Three bosons in a tilted lattice of five wells, in one dimension

Three bosons (ħ = m = 1) move in the continuum between hard walls at x = ±10, in the potential v(x) = −0.25 cos(πx/2) + 0.5x. They have the Gaussian repulsion w(r) = exp(−4r²). E is the lowest level, and E′ the second level.

Bounds, including those on one-particle levels and Onsager's cost, are rounded outwards (lower ones down, upper ones up). Gaps come from the printed numbers.

The lowest one-particle levels are:
orbital | free wavenumber | energy to first order in v | certified at least
1 | (1/20)π | 0.012 + 0 | −3.936
2 | (1/10)π | 0.049 + 0 | −2.920
3 | (3/20)π | 0.111 + 0 | −2.224
4 | (1/5)π | 0.197 + 0 | −1.670
5 | (1/4)π | 0.308 − 0.125 | −1.014
Dropping w gives E ≥ −3 × 3.936 = −11.808.

Onsager: w is positive definite, so the three particles with countercharges 0.8, 0.9 and 0.7 at −9, −8.25 and −7.5 have energy ≥ 0, self-terms included. In place of their repulsion, v gains 0.8w(|x + 9|) + 0.9w(|x + 8.25|) + 0.7w(|x + 7.5|), at a cost of ½(3 + 0.8² + 0.9² + 0.7²)w(0) + 1.35w(0.75) + 0.56w(1.5) ≤ 2.613. The new levels give E ≥ −3 × 3.125 − 2.613 = −11.988, worse than dropping w.

A preliminary trial state gives E ≤ −10.88. Bazley's inequality w ≥ P[P(w + c)⁻¹P]⁻¹P − c holds for any projection P and shift c > 0. If P keeps the orbital products with energy under the cutoff −10.88 + 3c, all others stay at or above −10.88, and a finite matrix gives the bound. Projected singly, the pairs in the orbitals (1,1,1), even or odd under exchange, would trade means for harmonic means:
pair | number | ⟨w⟩ | 1/⟨1/(w + 0.2)⟩ − 0.2
(1,1) even | 3 | 0.351 | 0.153
First order is about −11.808 + 3 × 0.351 ≈ −10.755. The cutoff −10.28 keeps two states and gives −11.338. The best trial state's main configurations in the first eight orbitals have these uncertified weights.
orbitals | energy | in that matrix's lowest state | in the best trial state
(1,1,1) | −3 × 3.936 = −11.808 | 0.9823 | 0.9214
(1,1,2) | −2 × 3.936 − 2.920 = −10.792 | 0.0177 | 0.0439
(1,2,2) | −3.936 − 2 × 2.920 = −9.776 | left out | 0.0110
(1,1,4) | −2 × 3.936 − 1.670 = −9.542 | left out | 0.0064
(1,1,3) | −2 × 3.936 − 2.224 = −10.096 | left out | 0.0055
(1,1,5) | −2 × 3.936 − 1.014 = −8.886 | left out | 0.0030
(1,2,3) | −3.936 − 2.920 − 2.224 = −9.080 | left out | 0.0027
all others | – | under 0.0005 | 0.0061

Rayleigh–Ritz gives upper bounds, and gaps are relative to w's effect, 0.915.
c | cutoff | states | lower | upper | gap | time
0.2 | −10.28 | 2 | −11.34 | −10.79 | 60% | 30 ms
0.5 | −9.38 | 5 | −11.12 | −10.84 | 31% | 40 ms
1 | −7.88 | 13 | −11.01 | −10.87 | 15% | 40 ms
2 | −4.88 | 60 | −10.930 | −10.885 | 4.9% | 50 ms
3 | −1.88 | 187 | −10.909 | −10.890 | 2.1% | 70 ms
5 | 4.12 | 883 | −10.8977 | −10.8931 | 0.50% | 0.48 s
At the fixed cutoff −1.88, c = 0.15 gives −11.049, c = 1.5 gives −10.924, c = 3 gives −10.909 and c = 3.3 gives only the omitted states' −1.88 − 3 × 3.3 = −11.78. Altogether −10.8977 ≤ E ≤ −10.8931.

The same method encloses the other states.
state | bound without w | main orbitals and weight | lower | upper | minus E
second level | −10.792 | (1,1,2), 71% | −10.0284 | −10.0247 | [0.8647, 0.8730]
third level | −10.096 | (1,1,3), 65% | −9.5370 | −9.5335 | [1.3561, 1.3642]

Other repulsions give:
w | E | E′ − E
0.1 exp(−4r²) | [−11.70204, −11.70170] | [1.00459, 1.00523]
0.25 exp(−4r²) | [−11.5528, −11.5508] | [0.9852, 0.9890]
0.5 exp(−4r²) | [−11.3198, −11.3135] | [0.9469, 0.9587]
1.5 exp(−4r²) | [−10.562, −10.530] | [0.749, 0.805]